Zero-range trimers of two identical ¹³³Cs bosons and one ¹⁷³Yb atom

Two identical ¹³³Cs bosons and one ¹⁷³Yb atom are at rest in the continuum, with orbital angular momentum L = 0. Units are such that ħ²/2m = 1 and 133/173. The ¹³³Cs–¹⁷³Yb and ¹³³Cs–¹³³Cs pairs have zero-range s-wave forces, which act only while the third particle's wave number q is below Λ = 1. The scattering length is a₁ = −50, −200, −1000, ∞, 5000, 300 or 40 for the first, with a₂ = 30. Enclose the trimers' energies E = −B.

Bounds and ranges are rounded outwards (lower ends down, upper ends up), with λ and each entry of Schur's maximum rounded up. Percentage excesses come from the printed bounds.

Counting levels. Below the dimer threshold, the number of levels under −B equals the number of eigenvalues above 1 of the Skorniakov–Ter-Martirosian kernel K(q, q′) on 0 < q < Λ (Birman–Schwinger). With k = ħ²/2m, a pair ij and its spectator l have kinetic energy κp² + νq², where κ = kᵢ + kⱼ and ν = kₗ + kᵢkⱼ/κ, and d(q) is the pair's inverse scattering amplitude. Passing a particle k from a pair κ to a pair κ′ contributes w/(π sin φ) times the Legendre function Q₀(z) = artanh(1/z), where sin φ = k/√(κκ′) and w counts the exchanges:
¹³³Cs–¹⁷³Yb has κ = 306/173 and ν ≈ 1.435, so d₁(q) = √(0.8111q² + 0.5654B) − 1/a₁;
¹³³Cs–¹³³Cs has κ = 2 and ν ≈ 1.269, so d₂(q) = √(0.6344q² + (1/2)B) − 1/a₂;
w = 1 and sin φ ≈ 0.4346 give K₁₁ ≈ 0.7324 Q₀[((306/173)q² + (306/173)q′² + B)/((266/173)qq′)]/√(d₁(q) d₁(q′));
w = √2 and sin φ ≈ 0.5317 give K₁₂ ≈ 0.8467 Q₀[(2q² + (306/173)q′² + B)/(2qq′)]/√(d₁(q) d₂(q′)).
K is symmetric, and its other blocks vanish. These decimals are rounded, and everything is calculated from the unrounded κ, ν and sin φ.

Scale invariance. At B = 1/a = 0 and without the cut-off, each block multiplies q^(is − 1/2) by 2w sinh(φs)/[s sin 2φ cosh(πs/2)], with q measured in units of √κ. At s = 0 these form the matrix [1.1487, 1.7605; 1.7605, 0], whose top eigenvalue is at most λ = 2.427. It falls to 1 at s₀ ∈ [1.00930, 1.00931], so when every a is infinite there is an Efimov tower, with energy ratios tending to exp(2π/s₀) ≈ 505. Since Q₀ is positive and falls as B grows, Schur's test rules out levels below −B if d(q) ≥ λq√(ν/κ) for all q < Λ. Take a₁ = −200, where the threshold is at B ≈ 0.002222. The worst q is Λ, so B ≤ max of κ(λΛ√(ν/κ) + 1/a)² − νΛ², that is of 6.98 and 6.47.

Sharper tests. A trace of K² or K⁴ below 1 also excludes levels. For two-sided bounds, K is interpolated at n Gauss points on each of about 5 panels (more at shallower depths). Analyticity bounds the error in the Hilbert–Schmidt norm by a δ ∝ 3⁻ⁿ, and no eigenvalue moves by more. For the lowest level:
test | B ≥ | B ≤ | its excess over the best lower bound | time
Schur's test | – | 6.98 | 10559% | <0.01 s
tr K² < 1 | – | 0.110 | 68% | 0.05 s
tr K⁴ < 1 | – | 0.0712 | 8.7% | 0.05 s
n = 7, δ ≈ 0.081 | 0.028 | 0.099 | 51% | 0.1 s
n = 10, δ ≈ 0.0030 | 0.0644 | 0.0666 | 1.7% | 0.08 s
n = 14, δ ≈ 3.7×10⁻⁵ | 0.065469 | 0.065495 | 0.020% | 0.09 s
n = 19, δ ≈ 1.5×10⁻⁷ | 0.06548174 | 0.06548199 | 0.00038% | 0.1 s
At that level K's largest eigenvalues in size are about 1.000, −0.544, 0.193, −0.108 and 0.037; all but the 1 are slack in the traces. The leading eigenvector is 65% ¹³³Cs–¹⁷³Yb and 35% ¹³³Cs–¹³³Cs. As the depth below threshold shrinks, the three highest eigenvalues rise (uncertified; the trace runs over all, unrounded):
depth | first | second | third | tr K²
6 | 0.0507 | 0.00024 | 1.4×10⁻⁶ | 0.003299
0.6 | 0.4114 | 0.0256 | 0.00178 | 0.2184
0.06 | 1.013 | 0.1991 | 0.0386 | 1.384
0.006 | 1.469 | 0.4842 | 0.1460 | 3.188
0.0006 | 1.724 | 0.7034 | 0.2500 | 4.808
6×10⁻⁶ | 1.860 | 0.8214 | 0.3049 | 5.938
6×10⁻⁸ | 1.875 | 0.8331 | 0.3099 | 6.068

The spectrum, with n = 19 (14 for the last column) and up to five levels. Depths are measured from the threshold.
a₁ | threshold B | depths of the levels | any other is shallower than
−50 | 0.002222 | [0.05727, 0.05728] | 2×10⁻⁷
−200 | 0.002222 | [0.06325, 0.06326] | 2×10⁻⁷
−1000 | 0.002222 | [0.06491, 0.06492] | 2×10⁻⁷
∞ | 0.002222 | [0.06533, 0.06534] | 2×10⁻⁷
5000 | 0.002222 | [0.06541, 0.06542] | 2×10⁻⁷
300 | 0.002222 | [0.06674, 0.06675] | 2×10⁻⁷
40 | 0.002222 | [0.07632, 0.07633]; [5.899×10⁻⁵, 5.900×10⁻⁵] | 2×10⁻⁷